A band-filling lower bound for the Hubbard model on the chain at n = 3/4

Spin-½ electrons move on an infinite one-dimensional lattice. The bonds are j–(j+1). Each site has two bonds.

  H = −Σ_bonds t T_ij + Σ_sites U d_i,

with T_ij = Σ_σ (c†_iσ c_jσ + h.c.), n_i = n_i↑ + n_i↓ and d_i = n_i↑ n_i↓. Here t = 1 and U = 2. There are n = 3/4 electrons per site, and e is the ground-state energy per site. How well does Pauli's principle for the Hubbard operators bound e?

Bounds are rounded outwards (lower ones down, upper ones up). Gaps and percentages come from the printed numbers.

All sites are equivalent, so a ground state averaged over lattice symmetries and spin rotations has ⟨n_iσ⟩ = 3/8. Split c_σ into ξ_σ = c_σ(1 − n_−σ) and η_σ = c_σ n_−σ. Their mean anticommutators are 5/8 and 3/8, with no cross term. On a site Σ_σ η†η = 2d and ξ†η = 0, so for any μ and λ, H − μN is a quadratic form in (ξ, η). Each level ε of the hopping matrix gives it the block [[ε − μ, ε − λ], [ε − λ, ε − μ + 1]]. Since 0 ≤ A†A ≤ {A, A†} for any sum A of these operators, the matching block of occupations lies between 0 and diag(5/8, 3/8). Its least energy f is the sum of the negative eigenvalues of that diagonal matrix times the form's block. They solve E² − τE + D = 0, with τ the product's trace and D its determinant. With both spins,
  e ≥ 0.75μ + 2 avg f(ε),
where avg is the mean over the levels.

The band is ε = −2 cos k. Let w sum the products of t over the walks of j steps from the origin to each site. By j:
    1: 1 on (−1), (1). Σw² = 2.
    2: 2 on (0); 1 on (−2), (2). Σw² = 6.
    3: 3 on (−1), (1); 1 on (−3), (3). Σw² = 20.
    4: 6 on (0); 4 on (−2), (2); 1 on (−4), (4). Σw² = 70.
    5: 10 on (−1), (1); 5 on (−3), (3); 1 on (−5), (5). Σw² = 252.
    6: 20 on (0); 15 on (−2), (2); 6 on (−4), (4); 1 on (−6), (6). Σw² = 924.
The moment M_j = avg ε^j is (−1)^j w at the start, and M_2j = Σw². So M_2 = 2, M_4 = 6, M_6 = 20 and M_8 = 70, and odd ones vanish.

A site's |t| add up to 2, so x = ε/2 lies in [−1, 1], and any polynomial p(x) ≤ f there gives a bound. It suffices that p ≤ 0, p ≤ τ and p² − τp + D ≥ 0, which exact root isolation confirms. The mean of x^j is M_j/2^j.
  μ = −0.1, λ = −0.5: τ = ε + 0.475, D = 0.046875ε − 21/640, p = −0.669x² + 0.737x − 0.204, and −0.075 + 2(−0.204 − 0.669 × 0.5) gives e ≥ −1.1520.
  μ = −0.6, λ = −1: τ = ε + 0.975, D = 0.046875ε − 0.009375, p = −0.034x⁴ + 0.362x³ − 0.52x² + 0.222x − 0.031, and −0.45 + 2(−0.031 − 0.52 × 0.5 − 0.034 × 0.375) gives e ≥ −1.0575.
  μ = −0.5, λ = −0.9: τ = ε + 0.875, D = 0.046875ε − 9/640, p = 0.223x⁶ − 0.338x⁵ − 0.259x⁴ + 0.786x³ − 0.555x² + 0.159x − 0.017, and −0.375 + 2(−0.017 − 0.555 × 0.5 − 0.259 × 0.375 + 0.223 × 0.3125) gives e ≥ −1.0189.
For the last, with each entry rounded from its exact value:
ε | τ | D | roots | f | p
−2 | −1.125 | −0.108 | −1.214, 0.089 | −1.214 | −1.215
−1.5 | −0.625 | −0.084 | −0.739, 0.114 | −0.739 | −0.742
−1 | −0.125 | −0.061 | −0.317, 0.192 | −0.317 | −0.336
−0.5 | 0.375 | −0.038 | −0.082, 0.457 | −0.082 | −0.104
0 | 0.875 | −0.014 | −0.016, 0.891 | −0.016 | −0.017
0.5 | 1.375 | 0.009 | 0.007, 1.368 | 0 | −0.001
1 | 1.875 | 0.033 | 0.018, 1.857 | 0 | −0.001
1.5 | 2.375 | 0.056 | 0.024, 2.351 | 0 | −0.001
2 | 2.875 | 0.080 | 0.028, 2.847 | 0 | −0.001

Upper bounds come from trial states. Uncorrelated sites, filled at random so as to minimize just the on-site terms, have energy 0. A Hartree–Fock state with no appreciable local spins and about equal densities on all sites gives e ≤ −0.8950. Matrix-product states of bond dimension 16, 40 and 100 give e ≤ −0.9426, −0.9471 and −0.9479. A gap is the distance from a lower bound to −0.9479, relative to the energy 0.9479 gained over the uncorrelated sites.

Higher degrees use longer walks:
highest degree allowed | μ | λ | lower bound | gap | seconds
2 | −0.1 | −0.5 | −1.1520 | 22% | 0.2
4 | −0.6 | −1 | −1.0575 | 12% | 0.2
6 | −0.5 | −0.9 | −1.0189 | 7.5% | 0.3
8 | −0.42 | −0.85 | −1.0086 | 6.4% | 0.3
12 | −0.41 | −0.84 | −1.0054 | 6.1% | 0.3
16 | −0.41 | −0.84 | −1.0043 | 5.9% | 0.5
24 | −0.41 | −0.84 | −1.0041 | 5.9% | 0.9

Bounding the two parts of H separately gives −1.1792 for the free band (at degree 24) and 0 for the on-site term, a gap of 24%. The table's last row closes 76% of that. With λ = μ, so that no multiple of ξ†η = 0 is added to H − μ Σ c†c, degree 24 gives −1.1024 in place of −1.0041.

Anderson's bound instead spreads one cell of H − μN over equivalent terms of an operator h on the sites 0 1 2 3 4 5, numbered from 1, and takes its lowest level over all particle numbers. The best weights, at μ = −0.06, round to
  h = −0.21(T_12 + T_56)/2 − 0.48(T_23 + T_45)/2 − 0.31 T_34 + 0.14(d_1 + d_6)/2 + 0.7(d_2 + d_5)/2 + 1.16(d_3 + d_4)/2 + 0.02(n_2 + n_5)/2 + 0.04(n_3 + n_4)/2.
With 0, 1, 2, … electrons the lowest levels are about 0.00, −0.43, −0.74, −0.87, −0.948, −0.947, −0.917, −0.78, −0.62, −0.20, 0.28, 1.12, 2.12. The proved minimum gives e ≥ −0.9484 − 0.06 × 0.75 = −0.9934. A separate certificate, not shown, has less rounded coefficients, and its own minimum over all particle numbers gives −0.9925.
Below, U varies, and new upper bounds are from mean-field states.
U | separate parts | degree 24 | cluster | upper bound
0.5 | −1.1792 | −1.1179 | −1.1538 | −1.1060
1 | −1.1792 | −1.0711 | −1.0941 | −1.0356
2 | −1.1792 | −1.0041 | −0.9925 | −0.9479
4 | −1.1792 | −0.9271 | −0.8482 | −0.6480
8 | −1.1792 | −0.8601 | −0.6996 | −0.4837
The cluster beats the degree-24 bound at U = 2, 4 and 8.

Result: −0.9925 ≤ e ≤ −0.9479, a gap of 4.7%. The lower bound comes from the separate certificate for the cluster. The best mean-field energy found, −0.8950, is too high by 0.0529 to 0.0975.